Shifting the density of three strictly correlated dipoles on 5 sites of a square lattice

A finite lattice model has three dipoles, at most one per site. The sites are A (0,0), B (0,1), C (2,0), D (2,1), E (2,2):

  A   C
  B   D
      E

The dipolar pair energy 216/r³ is rounded to w = 216, 27, 19, 10 at squared distances r² = 1, 4, 5, 8. For 0 ≤ x ≤ 0.7 the mean occupations are ρ = A 1 − x, B 1 − x, C 0.3 + x, D 0.3 + x, E 0.4. A plan is a mixture of configurations (lists of occupied sites) with these means, and V(x) is the least mean repulsion of any plan.

The pair energies are
    B  C   D   E
A 216 27  19  10
B     19  27  19
C        216  27
D            216

Lower bounds. For a potential u on the sites, let c be the least of repulsion minus summed u over the 10 configurations. Averaging over a plan gives V(x) ≥ c + Σ u_i ρ_i(x), a line of slope u_C + u_D − u_A − u_B. Each u below is optimal at the stated x, and a configuration that attains c is in brackets.
1. At x = 0, u = (197, 198, 17, 17, 0) has c = 262 − 412 = −150 (ABC) and Σuρ = 405.2 − 361x, so V ≥ 255.2 − 361x.
2. At x = 0.7, u = (0, 0, 214, 395, 197) has c = 262 − 609 = −347 (ACD) and Σuρ = 261.5 + 609x, so V ≥ −85.5 + 609x.
3. Lines 1 and 2 cross at x ≈ 0.35, where u = (16, 17, 16, 197, 0) has c = 262 − 230 = 32 (ABD) and Σuρ = 96.9 + 180x, so V ≥ 128.9 + 180x.
4. Lines 1 and 3 cross at x ≈ 0.23, where u = (197, 198, 197, 197, 0) has c = 262 − 592 = −330 (ABC) and Σuρ = 513.2 − x, so V ≥ 183.2 − x.
5. Lines 2 and 3 cross at x ≈ 0.50, where u = (17, 17, 17, 198, 0) has c = 262 − 232 = 30 (ABD) and Σuρ = 98.5 + 181x, so V ≥ 128.5 + 181x.

Upper bounds. At both ends, and wherever the highest line changes, a plan attains it:
x = 0: 0.4 ABE + 0.3 ABC + 0.3 ABD costs 0.4·245 + 0.3·262 + 0.3·262 = 255.2.
Lines 1 and 4, x = 72/360 = 0.2: 0.5 ABD + 0.2 ACE + 0.2 BCE + 0.1 ABC costs 0.5·262 + 0.2·64 + 0.2·65 + 0.1·262 = 183.
Lines 4 and 3, x = 54.3/181 = 0.3: 0.4 ABD + 0.3 ACE + 0.2 BCD + 0.1 BCE costs 0.4·262 + 0.3·64 + 0.2·262 + 0.1·65 = 182.9.
Lines 3 and 5, x = 0.4: 0.4 BCD + 0.3 ACE + 0.2 ABD + 0.1 ADE costs 0.4·262 + 0.3·64 + 0.2·262 + 0.1·245 = 200.9.
Lines 5 and 2, x = 214/428 = 0.5: 0.5 BCD + 0.2 ACE + 0.2 ADE + 0.1 ACD costs 0.5·262 + 0.2·64 + 0.2·245 + 0.1·262 = 219.
x = 0.7: 0.4 CDE + 0.3 ACD + 0.3 BCD costs 0.4·459 + 0.3·262 + 0.3·262 = 340.8.
Mixing neighbouring plans attains it in between, so V is exact throughout. Its greatest sag below its end-to-end chord is 108.99, and relative to that the largest gap was 58% with 2 lines, 11% with 3 and 0.092% with 4.

At a kink two potentials are optimal, so their difference stops a combination of counts n from fluctuating:
x | slope | in every optimal plan
0.2 | −361 → −1 | n(CD) = 1
0.3 | −1 → 180 | n(DE) = 1
0.4 | 180 → 181 | n(BE) = 1
0.5 | 181 → 609 | n(AB) = 1
For any bias b between 181 and 609, V(x) − bx is least at x = 0.5.